A conformal image of the disc, of degree 13 and with twofold symmetry

The region is the image of |z| < 1 under f = z + z³/3 + z⁵/15 + z⁷/21 + z⁹/27 + z¹¹/33 + z¹³/39. Bound the lowest eigenvalue λ of the continuum −∇² with a hard wall.

Bounds are rounded outwards (lower ones down, upper ones up). Gaps and percentages come from the printed bounds.

Here f′ = 1 + z² + z⁴/3 + z⁶/3 + z⁸/3 + z¹⁰/3 + z¹²/3. As (1 − z²)f′ = 1 − 2z⁴/3 − z¹⁴/3 has a positive real part, f is close-to-convex and so one-to-one (Kaplan). Pulled back to the disc, with z = r exp(iθ), the problem is −∇²ψ = λ|f′|²ψ. The area is π(1 + 1/3 + 1/45 + 1/63 + 1/81 + 1/99 + 1/117) ≤ 1.40243π, so with j = 2.4048255…, Faber–Krahn gives λ ≥ j²/1.40243 ≥ 4.123. The trial state 1 − r² gives λ ≤ 1/(1/6 + 1/60 + 1/1890 + 1/4536 + 1/8910 + 1/15444 + 1/24570) ≤ 5.426. The torsion function solves −∇²w₁ = |f′|² term by term:

source | term of w₁ | ∫source×w₁/π
1 | (1 − r²)/4 | 0.147927
r⁴ | (1 − r⁶)/36 | 0.026017
r⁸/9 | (1 − r¹⁰)/900 | 0.001188
r¹²/9 | (1 − r¹⁴)/1764 | 0.000647
r¹⁶/9 | (1 − r¹⁸)/2916 | 0.000407
r²⁰/9 | (1 − r²²)/4356 | 0.000280
r²⁴/9 | (1 − r²⁶)/6084 | 0.000204
2r² × cos 2θ | (r² − r⁴)/6 × cos 2θ | 0.016519
2r⁶/3 × cos 2θ | (r² − r⁸)/90 × cos 2θ | 0.002259
2r¹⁰/9 × cos 2θ | (r² − r¹²)/630 × cos 2θ | 0.000410
2r¹⁴/9 × cos 2θ | (r² − r¹⁶)/1134 × cos 2θ | 0.000258
2r¹⁸/9 × cos 2θ | (r² − r²⁰)/1782 × cos 2θ | 0.000177
2r²²/9 × cos 2θ | (r² − r²⁴)/2574 × cos 2θ | 0.000129
2r⁴/3 × cos 4θ | (r⁴ − r⁶)/30 × cos 4θ | 0.000658
2r⁸/3 × cos 4θ | (r⁴ − r¹⁰)/126 × cos 4θ | 0.000366
2r¹²/9 × cos 4θ | (r⁴ − r¹⁴)/810 × cos 4θ | 0.000078
2r¹⁶/9 × cos 4θ | (r⁴ − r¹⁸)/1386 × cos 4θ | 0.000054
2r²⁰/9 × cos 4θ | (r⁴ − r²²)/2106 × cos 4θ | 0.000040
2r⁶/3 × cos 6θ | (r⁶ − r⁸)/42 × cos 6θ | 0.000264
2r¹⁰/3 × cos 6θ | (r⁶ − r¹²)/162 × cos 6θ | 0.000169
2r¹⁴/9 × cos 6θ | (r⁶ − r¹⁶)/990 × cos 6θ | 0.000039
2r¹⁸/9 × cos 6θ | (r⁶ − r²⁰)/1638 × cos 6θ | 0.000029
2r⁸/3 × cos 8θ | (r⁸ − r¹⁰)/54 × cos 8θ | 0.000127
2r¹²/3 × cos 8θ | (r⁸ − r¹⁴)/198 × cos 8θ | 0.000088
2r¹⁶/9 × cos 8θ | (r⁸ − r¹⁸)/1170 × cos 8θ | 0.000021
2r¹⁰/3 × cos 10θ | (r¹⁰ − r¹²)/66 × cos 10θ | 0.000066
2r¹⁴/3 × cos 10θ | (r¹⁰ − r¹⁶)/234 × cos 10θ | 0.000048
2r¹²/3 × cos 12θ | (r¹² − r¹⁴)/78 × cos 12θ | 0.000023

The last column adds up to m₁ ≤ 0.19850. The disc with the same torsional rigidity πm₁ has a lower level (Kohler-Jobin), so λ ≥ j²/√(8m₁) ≥ 4.5892. Iterate −∇²wₙ₊₁ = |f′|²wₙ exactly, with mₙ = ∫|f′|²wₙ/π and m₀ = area/π. Then wₙ has the energy m₂ₙ₋₁/m₂ₙ, an upper bound, and the variance m₂ₙ₋₂/m₂ₙ − (m₂ₙ₋₁/m₂ₙ)². From below, Payne–Rayner's (∫ψ)² ≥ (4π/λ)∫ψ² gives λ²ⁿ⁺¹ ≥ 4/m₂ₙ, and Temple can use λ₂ ≥ 8.24, twice Faber–Krahn's bound (Krahn–Szegő).

n | m₂ₙ₋₁ | m₂ₙ | variance | Payne–Rayner | Temple | upper | Temple's gap/upper | time so far
1 | 0.1984939 | 0.03749977 | 9.38 | 4.7425 | 2.110 | 5.294 | 60% | 9 ms
2 | 0.007334885 | 0.001445281 | 0.1901 | 4.8800 | 5.014 | 5.07506 | 1.2% | 60 ms
3 | 0.0002853449 | 5.636993×10⁻⁵ | 0.0153 | 4.9317 | 5.0571 | 5.06201 | 0.097% | 0.2 s

The best mixtures of the first two, three and four iterates put λ in [5.031, 5.066], [5.05995, 5.06060] and [5.060559, 5.060562]. Against the last upper bound, Faber–Krahn is 19% too low, and Kohler-Jobin 9.3%.